Temple's bound for H₆⁵⁺ as a piece of the square lattice

Nuclei 1–6, each of charge 1, are fixed in the xy plane at (0,0), (0,1), (0,2), (1,0), (1,1) and (2,1), in units of 2.5. An electron in ℝ³, at distances r₁, …, r₆ from them, has H = −½Δ − 1/r₁ − … − 1/r₆ in atomic units. We enclose its ground energy E from a trial function's mean ⟨H⟩ and variance σ².

Bounds are rounded outwards (lower ones down, upper ones up), and gaps come from the printed numbers. Each basis's ⟨H⟩ and Eckart's numerator are rounded up, and ρ and Eckart's denominator down.

The point group is Cs, and no two sites are equivalent. The distances, which the sums use unrounded, are
site | to 1 | to 2 | to 3 | to 4 | to 5 | to 6 | others' charge/distance, summed | ⟨H⟩ in its 1s orbital
1 | 0 | 2.5 | 5 | 2.5 | 3.54 | 5.59 | 1.46 | −1.94
2 | 2.5 | 0 | 2.5 | 3.54 | 2.5 | 5 | 1.68 | −2.15
3 | 5 | 2.5 | 0 | 5.59 | 3.54 | 5.59 | 1.24 | −1.73
4 | 2.5 | 3.54 | 5.59 | 0 | 2.5 | 3.54 | 1.54 | −2.02
5 | 3.54 | 2.5 | 3.54 | 2.5 | 0 | 2.5 | 1.77 | −2.24
6 | 5.59 | 5 | 5.59 | 3.54 | 2.5 | 0 | 1.24 | −1.73

The ground state has no node, so the group leaves it unchanged, and all trial functions below are invariant too. If ρ is at most the next level of that symmetry, then ⟨(H−E)(H−ρ)⟩ ≥ 0, so E ≥ ⟨H⟩ − σ²/(ρ − ⟨H⟩) once ⟨H⟩ < ρ. Birman–Schwinger with N Sturmian shells on each of the 6 sites and a bounded tail certifies these floors under the first three such levels:
N | lowest | second | third | time
2 | −3.61 | −3.58 | −3.57 | 30 ms
4 | −2.51 | −2.28 | −2.25 | 50 ms
6 | −2.41 | −2.11 | −2.06 | 0.1 s
8 | −2.40 | −2.08 | −2.03 | 0.7 s
10 | −2.386 | −2.070 | −2.017 | 4.3 s
So take ρ = −2.07.

As a first trial function u, add up
3e^(−r₁²);
e^(−0.12r₂²) + 7e^(−r₂²);
−e^(−0.12r₃²) + e^(−r₃²);
4e^(−r₄²);
3e^(−0.12r₅²) + 10e^(−r₅²);
−e^(−0.12r₆²) + 2e^(−r₆²).
With T = −½Δ and V = T − H, normalized u has ⟨T⟩ = 0.563, ⟨V⟩ = 2.835, ‖Tu‖² = 1.099, 2⟨Tu,Vu⟩ = 4.427 and ⟨V²⟩ = 9.080. So ⟨H⟩ is in [−2.272, −2.271] and σ² = ‖Hu‖² − ⟨H⟩² ≈ 1.099 − 4.427 + 9.080 − 5.160, from unrounded integrals, is at most 0.592, which gives E ≥ −2.272 − 0.592/0.201 ≥ −5.22.

Now give each site Gaussians with exponents 0.025×2.5ʲ, j = 0–31 for s, 1–10 for p, 1–6 for d and 2–4 for f, and keep their combinations of that symmetry; the interval integrals take 18 s. Temple uses the Ritz vector, and Lehmann's bound is Temple's maximized over the basis, which grows in j or in angular momentum, whichever gives the smaller σ². The split is the percentage of σ² within 0.12 of a site, from 0.12 to 1.2, and beyond 1.2 (uncertified).
basis | size | ⟨H⟩ | σ² ≤ | split | Temple | Lehmann | its gap/(−E)
s, j≤3 | 24 | −2.305 | 0.372 | 36/51/13 | −3.89 | −3.77 | 62%
s, j≤6 | 42 | −2.350 | 0.253 | 74/17/9 | −3.26 | −3.13 | 33%
s, j≤10 | 66 | −2.352 | 0.0846 | 51/22/27 | −2.66 | −2.62 | 11%
sp, j≤10 | 186 | −2.379 | 0.0441 | 89/4/7 | −2.53 | −2.52 | 5.9%
sp, j≤15 | 216 | −2.3792 | 0.00874 | 47/19/34 | −2.408 | −2.407 | 1.2%
spd, j≤15 | 324 | −2.3806 | 0.00447 | 92/2/6 | −2.395 | −2.395 | 0.60%
spd, j≤20 | 354 | −2.38068 | 0.000779 | 54/13/33 | −2.3832 | −2.3831 | 0.10%
spd, j≤25 | 384 | −2.38068 | 0.000406 | 11/25/64 | −2.3820 | −2.3819 | 0.051%
spdf, j≤25 | 456 | −2.380752 | 0.000103 | 44/19/37 | −2.38109 | −2.38104 | 0.012%
spdf, j≤31 | 492 | −2.380752 | 6.33×10⁻⁵ | 9/31/60 | −2.38096 | −2.38092 | 0.0071%
In the last row Temple's bound is 6.33×10⁻⁵/0.311 ≈ 0.00020 under ⟨H⟩, and beats the Sturmian floor −2.386.

Raising the top exponent from 23283 to 2.3×10⁶ divides σ² by 5.7 and lifts Temple's bound by 0.012, while the unrounded ⟨H⟩ moves by 6×10⁻⁹. A missing cusp costs variance in proportion to (charge × ψ)² at the site. The best ψ has |ψ| = 0.16 at {1}, |ψ| = 0.31 at {2}, |ψ| = 0.056 at {3}, |ψ| = 0.21 at {4}, |ψ| = 0.42 at {5} and |ψ| = 0.061 at {6}, which, counting every site, predicts shares of 7%, 27%, 1%, 13%, 51% and 1% (rounded to total 100%); within 0.12 of the sites, the row spd, j≤15 has 7%, 28%, 1%, 13%, 50% and 1%.

Leaving out some of the 492 functions moves the two unrounded bounds as follows:
left out | ⟨H⟩ rises by | Lehmann falls by
j>10 | 6.1×10⁻⁶ | 0.12
exponents up to 0.0625 | 5.1×10⁻⁷ | 4.9×10⁻⁶
p | 0.0015 | 0.020
d | 0.00085 | 0.0078
f | 6.6×10⁻⁵ | 0.00082
those on {1} | 0.0035 | 0.0056
those on {2} | 0.013 | 0.0077
those on {3} | 0.00047 | 0.0012
those on {4} | 0.0068 | 0.0074
those on {5} | 0.026 | 0.025
those on {6} | 0.00054 | 0.0012

The second level's floor from N = 2, −3.58, is under E itself and can't serve as ρ. With ρ = −2.28 from N = 4, Temple's last gap would be 0.00063 in place of 0.00020. Lehmann's method with two levels under ρ = −2.02 gives E ≥ −2.38089. Its floor for the second level of this symmetry, with the second Ritz value, puts that level in [−2.06191, −2.06134], which is [0.31884, 0.31955] above E. By Eckart's inequality, at most (⟨H⟩ − E)/(ρ − E) ≤ 0.00014/0.310 ≤ 0.00046 of the last Ritz vector's squared norm lies outside the true state. Altogether −2.38089 ≤ E ≤ −2.380752.